The scattering length of the potential 1/(r(1 + r⁴)) in the s wave, bounded by its Born series

In the continuum in three dimensions, H = −∇² + g v(r) (ħ = 1, mass ½), with v(r) = 1/(r(1 + r⁴)). At zero energy and ℓ = 0 the radial function R approaches 1 − a/r. How tightly do N Born terms confine a at g = 4 and g = −0.83, and what changes with v divided by 1 + r²?

Bounds are rounded outwards (lower ones down, upper ones up), as is the limit on the eigenvalues x, but coefficients in formulas go to the nearest. Percentages, except shares of μ, come from the printed numbers.

In the Born series a = m₀g − m₁g² + m₂g³ − …, each order inserts v and the zero-energy Green function 1/max(r, s) once more. Piecewise Taylor polynomials enclose these nested integrals in 2.4 s:

m₀ = ∫ r² v dr = π/4 ≈ 0.7853982
m₁ ≈ 0.4874116, m₂ ≈ 0.3430147, m₃ ≈ 0.2451672, m₄ ≈ 0.1757161, m₅ ≈ 0.1260078, m₆ ≈ 0.09037156

These are moments of a positive measure μ on the eigenvalues x of the Birman–Schwinger kernel K = √v (−∇²)⁻¹ √v, and a = ∫ g dμ/(1 + gx). Here Tr K ≈ 1.1107 and Tr K² ≈ 0.54440, which exceeds each x², so 0 < x < 1/1.35. For g > −1.35, Jensen's inequality for dμ shows that 0.785398g/(1 + 0.620592g) is below a for repulsion and above it for attraction. For x dμ it gives a ≤ 0.785398g − 0.487412g²/(1 + 0.703747g). For (1 − 1.35x)dμ, whose mean is (m₁ − 1.35m₂)/(m₀ − 1.35m₁) ≈ 0.191077, it gives a ≥ 0.171677g/(1 + 0.191077g) + 0.613721g/(1 + 20g/27). With m₀m₂ − m₁² ≈ 0.031833, m₀m₃ − m₁m₂ ≈ 0.025365 and m₁m₃ − m₂² ≈ 0.0018383, the two-point Gauss rule sharpens the first formula to (0.785398g + 0.138394g²)/(1 + 0.796800g + 0.0577477g²). Decimals are shown rounded, while these formulas, the Born sums and the bounds use unrounded ones. The tables use such rules for N moments, fixing nodes at the ends of the range as needed (Radau, Lobatto), and gaps are relative to a as found by direct integration.

At g = 4 the series diverges, its radius being below m₀/m₁ ≈ 1.611:
N | Born sum | lower | upper | gap
1 | 3.142 | 0.79 | 3.15 | 224%
2 | −4.657 | 0.90 | 1.18 | 27%
3 | 17.30 | 1.008 | 1.098 | 8.5%
4 | −45.47 | 1.0478 | 1.076 | 2.7%
5 | 134.5 | 1.0496 | 1.05391 | 0.41%
6 | −381.7 | 1.053129 | 1.05369 | 0.053%
7 | 1099 | 1.053147 | 1.0531940 | 0.0045%
Direct integration (uncertified) gives 1.0531890, so the upper bound has 81% of the slack at N = 4.

At g = −0.83 the sector has no bound state, since 0.83 < 1.35:
N | Born sum | lower | upper | gap
1 | −0.6519 | −1.70 | −0.65 | 71%
2 | −0.9877 | −1.524 | −1.34 | 13%
3 | −1.184 | −1.492 | −1.459 | 2.2%
4 | −1.300 | −1.4783 | −1.47062 | 0.52%
5 | −1.369 | −1.47181 | −1.471128 | 0.046%
6 | −1.411 | −1.471176 | −1.47114747 | 0.0019%
Direct integration (uncertified) gives −1.47114792, so the four-term sum misses by 12% and the Gauss rule by 0.036%.

With v divided by 1 + r²:
m₀ = ∫ r² v dr ≈ 0.3926991
m₁ ≈ 0.1781347, m₂ ≈ 0.08871332, m₃ ≈ 0.04478774
Now Tr K ≈ 0.78540 and Tr K² ≈ 0.27220, so 0 < x < 1/1.91. For g > −1.91, 0.0767504g/(1 + 0.165687g) + 0.315949g/(1 + 100g/191) ≤ a ≤ 0.392699g − 0.178135g²/(1 + 0.498013g). At g = 4 that is 0.593 ≤ a ≤ 0.619, around the integrated 0.60569, a gap of 4.3% instead of 8.5%. The Gauss rule (0.392699g + 0.0475943g²)/(1 + 0.574814g + 0.0348384g²) gives a ≥ 0.60474. Numerically, the largest x is 1/1.974 instead of 1/1.394, and its share of μ 88% instead of 85%.